The 2pπ level of FB¹³⁺ at R = 0.5 bohr

An electron in ℝ³ has H = −½Δ − 9/r_A − 5/r_B in atomic units, with A and B fixed 0.5 apart. In ξ = (r_A+r_B)/0.5 and η = (r_B−r_A)/0.5, 2pπ has axial angular momentum m = 1, no node in ξ and no node in η. We enclose the 2pπ eigenvalue E.

Bounds are rounded outwards (lower ones down, upper ones up). Gaps and percentages come from the printed numbers, unless stated otherwise.

At R = 0 the level is the 2p state of charge 14, at −49/2. At large R, 2pπ becomes A's n = 2 parabolic state with n₁ = 0, n₂ = 0, at −81/8.

With E = −8p², 2r_Ar_B(H−E) splits into
X = −∂(ξ²−1)∂ + 1/(ξ²−1) + p²(ξ²−1) − 7ξ on ξ > 1 and Y = −∂(1−η²)∂ + 1/(1−η²) + p²(1−η²) − 2η on |η| < 1.
Let α be X's lowest eigenvalue, and β Y's lowest. Both grow with p, and they cancel at the p of 2pπ. So any p and λ with α ≥ λ ≥ −β prove E ≥ −8p², and the reverse inequalities prove the reverse.

For a lower bound take p = 1.53 and λ = −3.57, and put ν = 7/2p = 350/153 and x = 3.06(ξ−1). Expand in Laguerre functions, f = √x e^(−x/2) Σ cₖLₖ⁽¹⁾(x), whose squared norms go as the binomials C(k+1,1). X is the diagonal 6.12(k+1) − ν(ν−1) − 7, plus D†D with D = x d/dx + x/2 − 197/153, minus 1.53/(x+6.12). D†D is a sum of squares that link neighbouring k. The last term is −1/4 plus more squares, since f²x/(x+6.12) is the minimum of (f−d)² + xd²/6.12 over a second series d with coefficients dₖ. Dropping the squares that reach k ≥ 2 can only lower X + 3.57. It leaves a diagonal tail ≥ 11.7 and this form, exact in the proof and rounded here:
−0.5054c₀² + 11.23c₁² + (0.7876c₀ + 2c₁)² + 0.25(c₀ − d₀)² + 0.5(c₁ − d₁)² + 0.08170(d₀ − d₁)².
Gaussian elimination, here and below on the exact form, gives the pivots 0.332 (d₀), 0.176 (c₀), 0.540 (d₁), 1.66 (c₁). Each negative one counts an eigenvalue under λ, and with no negative pivot, α ≥ −3.57.

On series Σ (2l+1)uₗPₗ⁽¹⁾(η) of associated Legendre functions, Y − 3.57 has the form Σ C(l+1,2)[(2l+1)(l²+l−5.57)uₗ² + 2(l+2)(uₗ−uₗ₊₁)² + 2.3409(l+2)(l+3)(uₗ−uₗ₊₂)²/(2l+3)]. Dropping the squares that reach l ≥ 5 leaves a tail ≥ 24.43 and this symmetric 4×4 band matrix:
l | diagonal | to l+1 | to l+2 | pivot
1 | 0.9082 | −6 | −5.618 | 0.908
2 | 56.51 | −24 | −20.06 | 16.9
3 | 359.7 | −60 | – | 104
4 | 1379 | – | – | 1185
With no negative pivot, β ≥ 3.57 and E ≥ −8(1.53)² ≥ −18.73.

For an upper bound keep every square, but set the coefficients with k ≥ 2 or l ≥ 5 to zero, which can only raise α and β. At p = 1.52, λ = −3.6 and ν = 175/76, X + 3.6 gives
−0.5695c₀² + 11.02c₁² + (0.8026c₀ + 2c₁)² + 2(−0.1974c₁)² + 0.25(c₀ − d₀)² + 0.5(c₁ − d₁)² + 0.08224(d₀ − d₁)² + 0.2467d₁²,
which is about −0.16 at (d₀, c₀, d₁, c₁) = (5, 7, 0, −1), so α < −3.6. Y − 3.6 gives Σ C(l+1,2)[(2l+1)(l²+l−5.6)uₗ² + 2(l+2)(uₗ−uₗ₊₁)² + 2.3104(l+2)(l+3)(uₗ−uₗ₊₂)²/(2l+3)], which is about −10 at (u₁, u₂, u₃, u₄) = (31, 4, 1, 0). So β < 3.6 and E < −18.48.

Keeping N Laguerre and L Legendre terms, and tuning p, gives these bounds on E. The spreads are the distances between the two bounds on α, and on β, at the true p.
N | L | α spread | β spread | lower | upper | gap/(−E) | time
0 | 0 | – | – | −35.1 | none | – | 6 ms
2 | 2 | 0.0009 | 2 | −25.9 | −18.4 | 40% | 7 ms
2 | 4 | 0.0009 | 0.008 | −18.630 | −18.608 | 0.12% | 6 ms
3 | 6 | 2×10⁻⁵ | 4×10⁻⁶ | −18.609595 | −18.609532 | 0.00034% | 7 ms
4 | 8 | 1×10⁻⁶ | 5×10⁻¹⁰ | −18.6095518 | −18.6095488 | 1.6×10⁻⁵% | 7 ms
5 | 8 | 9×10⁻⁸ | 5×10⁻¹⁰ | −18.60955005 | −18.60954981 | 1.3×10⁻⁶% | 8 ms
The first row, with no squares, solves 4p + 3.5/p − 12.25/p² = 7.25. With long cuts but one whole group of squares omitted, the bound is −25.4 without p²(1−η²) (36% too low), −23.3 without 2(1−η) (25% too low), −19.7 without D†D (5.9% too low) and −18.77 without the differences of the dₖ (0.86% too low).

Uncertified, the eigenfunctions of X and Y for 2pπ have ⟨ξ⟩ = 1.797, ⟨ξ²⟩ = 3.528, ⟨η⟩ = 0.237 and ⟨η²⟩ = 0.249. So ⟨1/r_A⟩ = 4(1.797 + 0.237)/(3.528 − 0.249) = 2.48, ⟨1/r_B⟩ = 4(1.797 − 0.237)/(3.528 − 0.249) = 1.90. Their unrounded values give ⟨−½Δ⟩ = 13.2 and, by the virial theorem, dE/dR = 11.

Changing the number of ξ nodes from 0, cuts that reach a gap of 0.01% before rounding give:
level | ξ, η nodes | p | N | L | E
2pπ | 0, 0 | 1.5 | 3 | 5 | [−18.610, −18.609]
3pπ | 1, 0 | 1.1 | 4 | 5 | [−9.0692, −9.0690]
4pπ | 2, 0 | 0.82 | 5 | 4 | [−5.3409, −5.3404]
5pπ | 3, 0 | 0.66 | 10 | 4 | [−3.5129, −3.5128]
6pπ | 4, 0 | 0.56 | 17 | 4 | [−2.4844, −2.4843]
Written as −196/(2(n−δ)²), their midpoints have the quantum defects δ ≈ −0.295, −0.287, −0.284, −0.282 and −0.281.